A bulk donor with Rashba coupling, in an in-plane Zeeman field

In effective atomic units, H = ½p² + 0.2(σ_xp_y − σ_yp_x) − ½σ_x − 1/r, with Pauli matrices σ. Enclose E, the lowest level with even parity under x → −x combined with σ_x and even parity in z, in the 3D continuum.

Bounds are rounded outwards (lower ones down, upper ones up), and each ε up to which W ≥ 0 is proved is rounded down. Gaps and percentages come from the printed numbers.

Without the attraction, H₀ has the lowest band ½p² − √((0.2p_y − 0.5)² + (0.2p_x)²). At its minimum the spin lies along the field, and the energy is E₀ = −0.2²/2 − 0.5 = −0.52. Below, a label (m, spin) stands for its normalized projection on the mirror sector, so that m = 0 with ↑ has the spinor (|↑⟩ + |↓⟩)/√2.

Absorbing the coupling into a matrix gauge field costs at most (0.04 + 0.04)/2, so the diamagnetic inequality gives E ≥ −0.5 − 0.04 − 0.5 = −1.04. Giving 0.415p² to the attraction puts its lowest level in this sector, n = 1, at −0.5/0.83. Then the band of H₀ − 0.415p² starts at −0.2²/0.34 − 0.5 = −21/34. Together, E ≥ −1.2201. From above, the trial function e^(−λr) with nℓ, m, spin = 1s, 0, ↑ has ⟨H⟩ = 0.5λ² − λ − 0.5, and λ = 1 gives E ≤ −1.

To prove E ≥ ε, show that H − ε has no negative eigenvalue. For a share t of the kinetic energy, write H − ε = [t(p² + λ²)/2 − 1/r] + W. The bracket is diagonal in the Sturmians, which are Coulomb functions with the common exponent λ and ⟨1/r⟩ = 1. Its entries are tλn − 1, with n = radial nodes + ℓ + 1, so only the first few are negative. If W ≥ 0, then W ≥ WP(PWP)⁻¹PW for any projector P (Aronszajn), and with P on a few Sturmians that leaves a finite matrix. For one function φ, with w = ⟨s, Wφ⟩ on each Sturmian s, the determinant changes sign, so that one negative eigenvalue is lifted, if ⟨φ, Wφ⟩ + Σw²/(tλn − 1) < 0. Sturmians left out of a table have w = 0.

Take t = 0.84, λ = 1 and ε = −1.048. Then the band of H₀ − 0.42p² starts at −0.2²/0.32 − 0.5 = −0.625. That is at least ε + tλ²/2 = −0.628, so W ≥ 0. For the single Sturmian φ with nℓ, m, spin = 1s, 0, ↑,
  Wφ = [0.16/r + 0.548 + 0.2(σ_xp_y − σ_yp_x) − ½σ_x]φ.
The table has each operator's element between s and φ at λ = 1. By scaling, w is their sum with the weights 0.548, 0.2 and −0.5, plus 0.16 for s = φ.
s (nℓ, m, spin) | overlap | σ_xp_y − σ_yp_x | σ_x | w | tλn − 1 | w²/(tλn − 1)
1s, 0, ↑ | 1 | 0 | 1 | 0.2080 | −0.16 | −0.2704
2s, 0, ↑ | −√2/2 | 0 | −√2/2 | −0.03394 | 0.68 | 0.0017
2p, 1, ↓ | 0 | −1 | 0 | −0.2000 | 0.68 | 0.05882
The last column and ⟨φ, Wφ⟩ = 0.2080 add up to −0.0019 < 0. That lifts the bracket's only negative entry, so E ≥ −1.048.

A mixture φ = Σ c·s does better, at t = 0.74, λ = 1.1 and ε = −1.029. Then the band of H₀ − 0.37p² starts at −0.2²/0.52 − 0.5 = −15/26. That covers ε + tλ²/2 = −0.5813. With ⟨X⟩ for ⟨s, Xφ⟩ at λ = 1.1,
  w = ⟨s, Wφ⟩ = 0.286·n·c + 0.424⟨1⟩ + 0.2⟨σ_xp_y − σ_yp_x⟩ − 0.5⟨σ_x⟩.
s (nℓ, m, spin) | c | ⟨1⟩ | ⟨σ_xp_y − σ_yp_x⟩ | ⟨σ_x⟩ | w | tλn − 1 | w²/(tλn − 1)
1s, 0, ↑ | 15 | 14.28 | −2.000 | 14.28 | 2.805 | −0.186 | −42.30
2s, 0, ↑ | −1 | −11.46 | 0 | −11.46 | 0.2990 | 0.628 | 0.14
2p, 1, ↑ | 1 | 1.818 | 0 | 3.636 | −0.4752 | 0.628 | 0.36
2p, 1, ↓ | 2 | 3.636 | −15.00 | 1.818 | −1.223 | 0.628 | 2.382
3s, 0, ↑ | 0 | 1.113 | 1.155 | 1.113 | 0.1464 | 1.442 | 0.015
3p, 1, ↑ | 0 | −0.90909 | 0 | −1.8182 | 0.5236 | 1.442 | 0.19
3p, 1, ↓ | 0 | −1.8182 | 1.4142 | −0.90909 | −0.03353 | 1.442 | 7.8e-4
3d, 2, ↓ | 0 | 0 | −2.000 | 0 | −0.4000 | 1.442 | 0.11
3d, 0, ↑ | 0 | 0 | −1.633 | 0 | −0.3266 | 1.442 | 0.074
Here Σ cw = 38.85 and the last column sums to −39.03. Their total is negative, so E ≥ −1.029.

Now P takes all Sturmians with n ≤ N. The upper bound is Rayleigh–Ritz's in the same shells, with its own λ, and both are checked in interval arithmetic.
N | functions | λ | t | lower | upper | gap/binding | seconds, given λ
1 | 1 | 1 | 0.84 | −1.047 | −1.000 | 0.093 | 0.009
2 | 4 | 1.2 | 0.65 | −1.02763 | −1.02614 | 0.0029 | 0.009
3 | 10 | 1.2 | 0.65 | −1.027055 | −1.026996 | 1.2e-4 | 0.009
5 | 35 | 1.2 | 0.65 | −1.027039700 | −1.027039663 | 7.3e-8 | 0.01
The binding energy obeys 0.507039663 ≤ E₀ − E ≤ 0.507039700, and relative gaps use its lower end. The earlier lower bounds fall short of the best upper one by 2.6% (diamagnetic inequality), 38% (shared kinetic energy), 4.1% (one-function projection) and 0.39% (mixture).

Perturbation theory from −1/2 adds −0.5 at first order, and −0.04 (ℓ = 1) at second order. Its total, −1.0400, is below the best lower bound by 2.6% of the binding energy.

At N = 3 and λ = 1.2, a small t leaves more Sturmians with tλn < 1, and a large t makes W ≥ 0 fail sooner:
t | 1/(tλ) | W ≥ 0 is proved up to ε = | lower
0.07 | 11.9 | −0.5720 | none found
0.2 | 4.17 | −0.6690 | none found
0.4 | 2.08 | −0.8214 | −1.02715
0.65 | 1.28 | −1.0252 | −1.027055
0.82 | 1.02 | −1.2016 | −1.202

The best Ritz function's moments (uncertified), with the first trial's in brackets, are ⟨1/r⟩ ≈ 1.01 (1.00), ⟨r⟩ ≈ 1.48 (1.50), ⟨σ_xp_y − σ_yp_x⟩ ≈ −0.269 (0) and ⟨σ_x⟩ ≈ 0.992 (1.00). The weights of ℓ = 0, 1 and 2 are 0.9586, 0.0408 and 5.9e-4.

Varying a factor on the coupling:
factor | E₀ | binding at least | at most
0.3 | −0.5018 | 0.50064 | 0.50065
0.7 | −0.5098 | 0.50346 | 0.50350
1 | −0.52 | 0.50703 | 0.50704
1.4 | −0.5392 | 0.51353 | 0.51354

The sector's lowest level of H + gσ_x is concave in g, and its slope is the mean ⟨σ_x⟩. So the chords between lower bounds at ±g and E ≤ −1.027039663 enclose that mean.
g | lower at g | lower at −g | mean ≥ | ≤
0.1 | −0.927987536 | −1.126301041 | 0.9905 | 0.9927
0.01 | −1.017123732 | −1.036957725 | 0.99159 | 0.99181
0.002 | −1.025056339 | −1.029023143 | 0.991662 | 0.991740